Onsager's bound for 102 ions in a round harmonic trap

102 classical point ions move in three dimensions: 12 of kind A (charge q = 1, stiffness s = 1), 50 of kind B (charge q = 1, stiffness s = 4) and 40 of kind C (charge q = 1, stiffness s = 8). A pair at distance r has the energy qq′/r, and the trap gives each particle qsρ²/2, where ρ is its distance from the centre. A charge 4 of the same sign is fixed at the centre. Enclose the lowest energy E₀.

Bounds are rounded outwards (lower ones down, upper ones up). Percentage gaps come from the printed bounds.

Onsager's idea is to smear each charge over a ball of radius a. By Newton's theorem that can only lower the repulsions, and it adds the self-energy 3q²/(5a). The result is a charged fluid, whose energy is convex in its density, so it can't lie below the fluid's equilibrium.

The fluid. A layer that encloses the charge y balances at ρ³ = y/s, and adds (3/2)(sy²)^(1/3) per unit charge, whose integral is 0.9(sy⁵)^(1/3). Stiffer kinds lie inside, with empty gaps between them.
kind | y | ρ | energy
C | 4 to 44 | 0.794 to 1.765 | 968.96
B | 44 to 94 | 2.224 to 2.864 | 1992.90
A | 94 to 106 | 4.547 to 4.733 | 387.75
The total is 3349.61.

Smearing also raises a particle's trap energy by (3/10)qsa². The two costs are least at a³ = q/s, when the ball has the fluid's density, and then total 0.9q²/a. The table uses the unrounded a.
kind | a | cost each | cost in all
A | 1 | 0.9 | 10.80
B | 0.63 | 1.42866 | 71.43
C | 0.5 | 1.8 | 72.00
Subtracting 154.23 gives E₀ ≥ 3195.3.

The best of 138 numerical descents gives 3195.3 ≤ E₀ ≤ 3208.8. Its particles lie at these ρ:
kind | fluid | crystal | 2a | median distance to the nearest particle of any kind
A | 4.55–4.73 | 12 at 4.61 | 2.00 | 2.28
B | 2.22–2.86 | 50 at 2.52–2.55 | 1.26 | 1.24
C | 0.79–1.77 | 2 at 1.00–1.01, 38 at 1.32–1.48 | 1.00 | 0.77

Overlapping balls account for 3.1% of the gap (uncertified, from unrounded values): 12 BB pairs within 1.26, the closest at 1.22 (under 0.1%); 1 BC pair within 1.13, the closest at 1.12 (under 0.1%) and 114 CC pairs within 1.00, the closest at 0.75 (3.1%). The rest is the smeared crystal's energy above the fluid's. Relative to the correlation energy, 140.8, by which the crystal undercuts the 3349.61 of the fluid, the gap is 9.6%. Other shapes, each at its best size, do no better:
smearing | lower bound | gap
hollow spheres | 3187.6 | 15%
Gaussian clouds | 3190.1 | 13%
balls of one radius, 0.577 | 3190.3 | 13%

By the virial theorem the trap holds a third of E₀, so in any ground state its energy is between 1065.1 and 1069.6.